Ground state of 3 logarithmic charges on the half-line x > −4 beside 2 fixed charges

3 classical unit charges move on the half-line x > −4, with the pair energy −ln|x − x′|. Each also has the energy U(x) = x − 3 ln|x + 4| − 2 ln|x|, from a uniform field, a charge 3 fixed at −4 and a charge 2 fixed at 0. Find the lowest energy E₀, and how many charges lie on each side of 0.

Bounds, including the cost of any other n, are rounded outwards (lower ones down, upper ones up). Gaps come from the printed bounds.

With the order fixed, and the number n of charges left of 0, every term is convex, so the energy lies above its tangent plane and a stationary point is that sector's minimum. Following Stieltjes, let y = Π(x − x_i). The force on x_i from the other mobile charges is y″/(2y′), and must equal U′ = 1 − 3/(x + 4) − 2/x. So (x² + 4x)y″ + (−2x² + 2x + 16)y′ vanishes at all 3 zeros of y, and is a multiple of y. The leading power fixes the factor as −6x + λ, with λ still free.

Moving −6xy to the left leaves a tridiagonal eigenvalue problem for λ:
1 ↦ 6x
x ↦ 4x² + 2x + 16
x² ↦ 2x³ + 6x² + 40x
x³ ↦ 12x³ + 72x²
The leading minors of λ minus this matrix, by the three-term recursion, are
λ
λ² − 2λ − 96
λ³ − 8λ² − 244λ + 576
λ⁴ − 20λ³ − 292λ² + 3792λ + 6912

The last has 4 real roots. Each gives a y with a different n, as isolating its zeros in interval arithmetic shows, so every sector is covered. Σx and E use the unrounded zeros.
λ | Σx | zeros | n | E, at least
−14.826 | 13.413 | 1.82, 4.104, 7.489 | 0 | −17.3010
−1.641 | 6.82 | −2.555, 2.957, 6.418 | 1 | −20.039552
11.284 | 0.358 | −2.897, −1.791, 5.047 | 2 | −19.5462
25.183 | −6.591 | −3.104, −2.248, −1.239 | 3 | −15.7815
Each sector attains its E, so −20.039552 ≤ E₀ ≤ −20.039551, with n = 1. Any other n costs at least 0.49 more. For n = 1, y ≈ x³ − 6.820x² − 4.972x + 48.49.

Cluster bounds, for comparison. Averaging over all subsets of m charges, E is 6/(m(m − 1)) times the mean energy of a subset in the weaker field tU, with t = (m − 1)/2. The same equation gives a subset's minimum. The last column is the gap per pair, relative to the unit coupling.
m | t | best positions | minimum | factor | lower bound | gap
2 | 1/2 | −2.539, 4.991 | −7.19532 | 3 | −21.586 | 52%